Rydberg blockade on a 13-site patch of the honeycomb lattice, at detuning Δ = 0

13 atoms sit on a triangular grid of spacing 1 (dots are empty):
 .   .   1   2
   3   4   .   5
 6   .   7   8
   9  10   .  11
 .   .  12  13
A radius of 1.3 blockades 15 pairs: 1–2, 1–4, 2–5, 3–4, 3–6, 4–7, 5–8, 6–9, 7–8, 7–10, 8–11, 9–10, 10–12, 11–13, 12–13. No such pair may be doubly excited. In units of half the Rabi frequency, H = −Σ σˣᵢ − Δk on the allowed configurations, where k counts excited atoms and Δ = 0. Bound the lowest energy E₀.

Bounds, including those on Hψ/ψ, ⟨k⟩ and the cliques' levels, are rounded outwards (lower ones down, upper ones up). Widths come from the printed bounds.

Keeping the blockade only inside the cliques {1,2}, {3,4}, {5}, {6,9}, {7,10}, {8,11}, {12,13} enlarges the space, which can only lower the energy. Each clique is then a superatom whose drive grows as √size, with lowest level −√2 > −1.415 and −√1 = −1, so E₀ ≥ −6×1.415 − 1 = −9.49.

Off-diagonal elements are ≤ 0, so E₀ ≥ min Hψ/ψ for any ψ > 0 (Barta). The N(k) configurations with k excitations leave at most F(k) atoms free to be excited. Take ψ = 0.73ᵏ. Then Hψ/ψ (last column) is lowest for an excited set that leaves the most free:
k | N | such a set | its free atoms | F | −k/0.73 − 0.73F ≥
0 | 1 | {} | {1…13} | 13 | −9.49
1 | 13 | {1} | {3,5…13} | 10 | −8.67
2 | 63 | {1,3} | {5,7…13} | 8 | −8.58
3 | 142 | {1,3,5} | {7,9…13} | 6 | −8.49
4 | 150 | {1,3,5,7} | {9,11,12,13} | 4 | −8.4
5 | 66 | {1,3,5,7,9} | {11,12,13} | 3 | −9.04
6 | 11 | {1,3,5,7,9,11} | {12} | 1 | −8.95
7 | 1 | {1,3,5,7,9,11,12} | {} | 0 | −9.59
So this ψ gives E₀ ≥ −9.59. From above, ψ = 0.65ᵏ weights the rows by N×0.4225ᵏ ≈ 1, 5.49, 11.2, 10.7, 4.78, 0.889, 0.0626, 0.00240. The unrounded weights give ⟨k⟩ ≥ 2.459, so E₀ ≤ −(2/0.65)⟨k⟩ ≤ −7.56.

Now let ψ be any function of k. Barta gives E₀ ≥ −8.6 if every ratio r(k) = ψ(k+1)/ψ(k) has F(k)r(k) ≤ 8.6 − k/r(k−1). Rounding each down:
  r(0) = 8.6/13 → 0.661
  r(1) = (8.6 − 1/0.661)/10 → 0.708
  r(2) = (8.6 − 2/0.708)/8 → 0.721
  r(3) = (8.6 − 3/0.721)/6 → 0.739
  r(4) = (8.6 − 4/0.739)/4 → 0.796
  r(5) = (8.6 − 5/0.796)/3 → 0.772
  r(6) = (8.6 − 6/0.772)/1 → 0.827
and finally 8.6 − 7/0.827 ≈ 0.14 ≥ 0. This is a tridiagonal eigenproblem with squared off-diagonals (k+1)F(k) = 13, 20, 24, 24, 20, 18, 7. Rayleigh's upper bound replaces F(k) by its mean (k+1)N(k+1)/N(k), giving 13, 2²×63/13 ≈ 19.4, 3²×142/63 ≈ 20.3, 4²×150/142 ≈ 16.9, 5²×66/150 ≈ 11.0, 6²×11/66 ≈ 6.00, 7²×1/11 ≈ 4.45.

Or each excited atom brings its own factor:
atoms | neighbours | factor | true occupation ≈
1, 3, 5, 9, 11, 12 | 1: {2,4} | 0.76 | 0.31
2, 6, 13 | 2: {1,5} | 0.65 | 0.12
4, 8, 10 | 4: {1,3,7} | 0.65 | 0.07
7 | 7: {4,8,10} | 0.76 | 0.30
Of the 447 configurations, none is worse than the first of these three:
  {2,4,6,8,10,13} excited, none free: −6/0.65 ≥ −9.231
  none excited, all free: −7×0.76 − 6×0.65 ≥ −9.220
  {1,3,5,7,9,11,12} excited, none free: −7/0.76 ≥ −9.211
So E₀ ≥ −9.231, against −9.59 with one factor.

Barta's and Rayleigh's bounds, each optimized separately, with parameters counted after symmetry and widths relative to the 7.7145 that driving provably gains:
  ψ(k), from the two tridiagonal eigenvalues (7 parameters): [−8.5948, −7.5825], 13%
  a factor per excited atom (4 parameters): [−9.2196, −7.6766], 20%
  × a function of k (10 parameters): [−8.3937, −7.6850], 9.2%
  × a factor per free atom (14 parameters): [−7.8545, −7.7109], 1.9%
  × pair factors at distance 2 in the blockade graph (17 parameters): [−7.8214, −7.7115], 1.4%
  eigenvector (all 447 configurations): [−7.7146, −7.7145]

Elsewhere ψ(k) gives [−2.83, −2.77] at Δ = −4, [−17.64, −15.88] at Δ = 2 and [−140.36, −140.22] at Δ = 20. For large Δ the ends approach −7Δ − 7/Δ and −7Δ − 4.45/Δ.